Choosing moments to bound the energy of a Möbius ladder with 4 rungs in the Hubbard model

The eight sites have one orbital each, and the 12 bonds are 1–2–…–8, 1–5, 1–8, 2–6, 3–7 and 4–8. The Hamiltonian is H = −t Σ hᵢⱼ + U Σ nᵢ↑nᵢ↓, where hᵢⱼ = Σσ (c†ᵢσ cⱼσ + h.c.) hops along a bond. Here t = 1 and U = 8, so energies are in units of t.

E₀ is the lowest energy of this finite lattice model with seven electrons. Which of nine families of constraints raise a lower bound on it most cheaply?

Bounds are rounded outwards (lower ones down, upper ones up). Unless stated otherwise, gaps and percentages come from the printed numbers.

The one-electron levels are −3, −1 (twice), −0.414 (twice), 1 and 2.414 (twice), so seven free electrons leave an open shell, with one in the two orbitals at −0.414, at a total of −10.41. With the interaction, the best determinant found, with Sᶻ = 3/2, gives E₀ ≤ −3.778, and a Lanczos vector of spin 1/2 over 3920 determinants gives E₀ ≤ −4.781. Their difference, 1.003, serves as the correlation energy.

A ground state chosen with total Sᶻ = ½ makes the matrix ⟨A†B⟩ positive semidefinite for A, B in any list of operators, and has ⟨A†(Σnᵢ − 7)⟩ = ⟨A†(Sᶻ − ½)⟩ = 0, so the least ⟨H⟩ under these conditions is a lower bound. The first list has 1, cᵢσ, nᵢ, nᵢ↑nᵢ↓, cᵢ↑cᵢ↓, the spins Sᵢ and their adjoints. Averaging over the 16 permutations of the sites that preserve H leaves 43 unknown moments, and the bound is −10.415, which up to rounding is no better than dropping the interaction. No state has the optimal moments found. They make site 1 empty, single and double with probabilities p₀ = 0.125, p₁ = 0.875 and p₂ = 0.000, for which Cauchy–Schwarz limits √(⟨h₁₂⟩² + ⟨h₁₅⟩² + ⟨h₁₈⟩²) to √(8p₁)(√p₀ + √p₂) = 0.94, yet they have √(0.677² + 1.250² + 0.677²) = 1.57.

At site 1 the equations of motion are
  [c₁↑, H] = −c₂↑ − c₅↑ − c₈↑ + 8n₁↓c₁↑,
  [n₁↓c₁↑, H] = 8n₁↓c₁↑ − (n₁↓c₂↑ − S⁻₁c₂↓ + c†₂↓c₁↑c₁↓) − (n₁↓c₅↑ − S⁻₁c₅↓ + c†₅↓c₁↑c₁↓) − (n₁↓c₈↑ − S⁻₁c₈↓ + c†₈↓c₁↑c₁↓).
They suggest some of these nine candidates, each taken together with adjoints, spin-rotated images and i ↔ j:
- Hubbard operators: nᵢ↓cᵢ↑ on the 8 sites
- bond hops: c†ᵢσ cⱼσ′ on the 12 bonds
- spin-dressed electrons: Sᶻᵢcⱼ↑ + S⁻ᵢcⱼ↓ on the 12 bonds
- charge-dressed electrons: nᵢcⱼ↑ on the 12 bonds
- spin-dressed Hubbard operators: Sᶻᵢ(nⱼ↓ − ½)cⱼ↑ + S⁻ᵢ(nⱼ↑ − ½)cⱼ↓ on the 12 bonds
- distant charge dressings: nᵢcₖ↑ on the 16 pairs i, k two bonds apart
- distant pairs: cᵢσ cₖσ′ on the 16 pairs i, k two bonds apart
- three-site density matrices: ρ ⪰ 0 on the 24 connected triples
- stationarity conditions: ⟨[H, A†B]⟩ = 0, true of any eigenstate, for A and B of the form cᵢ↑ or nᵢ↓cᵢ↑

Each round tries every candidate left. The table gives the share of the remaining gap that it closes, and in brackets the moments that it adds. Of those that close at least 2% and a third of the round's largest share, the best per added moment is kept. A row ends when its family is kept. We stop after six rounds. Figures for sets whose bounds aren't printed use unrounded values.

candidate | round 1 | round 2 | round 3 | round 4 | round 5 | round 6
Hubbard operators | 62% (16)
bond hops | 36% (103) | 0% (99) | 2% (85) | 4% (85) | 0% (61) | 0% (61)
spin-dressed electrons | 0% (72) | 49% (82)
charge-dressed electrons | 24% (66) | 9% (76) | 5% (122) | 10% (170) | 3% (123)
spin-dressed Hubbard operators | 0% (80) | 10% (82) | 18% (119)
distant charge dressings | 1% (99) | 6% (109) | 1% (180) | 8% (235) | 2% (203) | 3% (187)
distant pairs | 1% (78) | 0% (74) | 3% (74) | 3% (74) | <0.1% (71) | 0% (71)
three-site density matrices | 55% (277) | 32% (261) | 10% (221) | 17% (186)
stationarity conditions | 0% (8) | 0% (8) | 0% (8) | 0% (8) | 0.1% (4) | 0.1% (4)

round | added | moments | largest block | seconds for the kept set | E₀ ≥ | gap/correlation energy
1 | Hubbard operators | 59 | 6 | 0.06 | −6.935 | 215%
2 | spin-dressed electrons | 141 | 10 | 0.1 | −5.887 | 110%
3 | spin-dressed Hubbard operators | 260 | 16 | 0.3 | −5.688 | 90%
4 | three-site density matrices | 446 | 16 | 1.0 | −5.537 | 75%
5 | charge-dressed electrons | 569 | 22 | 1.6 | −5.512 | 73%
6 | distant charge dressings | 756 | 28 | 2.9 | −5.492 | 71%

The spin-dressed electrons work together with the Hubbard operators: they raise the bound by under 0.001 in round 1, but by 1.048 in round 2. Once the Hubbard operators are in, the gain from three-site density matrices falls from 3.126 to 0.681. Leaving one family out of the final set multiplies its gap by 1.92 (Hubbard operators), 1.61 (spin-dressed electrons), 1.28 (spin-dressed Hubbard operators), 1.12 (three-site density matrices), 1.04 (charge-dressed electrons) and 1.03 (distant charge dressings).

Here are some uncertified moments of the optima found, beside the symmetry-averaged trial state's. Spin correlations are left out where the energy needn't fix them yet.

moment | round 1 | round 2 | round 6 | trial state
⟨n₁↑n₁↓⟩ | 0.022 | 0.027 | 0.031 | 0.031
⟨h₁₂⟩ | 0.697 | 0.610 | 0.589 | 0.511
⟨h₁₅⟩ | 0.685 | 0.681 | 0.691 | 0.663
⟨S₁·S₂⟩ | – | −0.235 | −0.167 | −0.101
⟨S₁·S₅⟩ | – | −0.293 | −0.242 | −0.262

With the multipliers checked in interval arithmetic, the families kept give −5.492 ≤ E₀ ≤ −4.781. For other values of U, here is the bracket with the first list and Hubbard operators, and the share of it that one more family closes.

U | −8 | −2 | 1 | 2 | 4 | 16
E₀ ≤ | −28.801 | −13.941 | −9.047 | −7.935 | −6.358 | −3.728
E₀ ≥ | −30.857 | −14.780 | −9.426 | −8.781 | −7.914 | −6.083
bond hops | 0% | 0% | 0% | 0% | 0% | 0%
spin-dressed electrons | 8% | 16% | 52% | 50% | 49% | 51%
charge-dressed electrons | 28% | 28% | 14% | 9% | 7% | 18%
spin-dressed Hubbard operators | 2% | 4% | 4% | 4% | 5% | 22%
distant charge dressings | 22% | 23% | 13% | 10% | 7% | 8%
distant pairs | 0% | 0% | 0% | 0% | 0% | 0%
three-site density matrices | 31% | 24% | 19% | 19% | 22% | 48%
stationarity conditions | 0% | 0% | 0% | 0% | 0% | 0%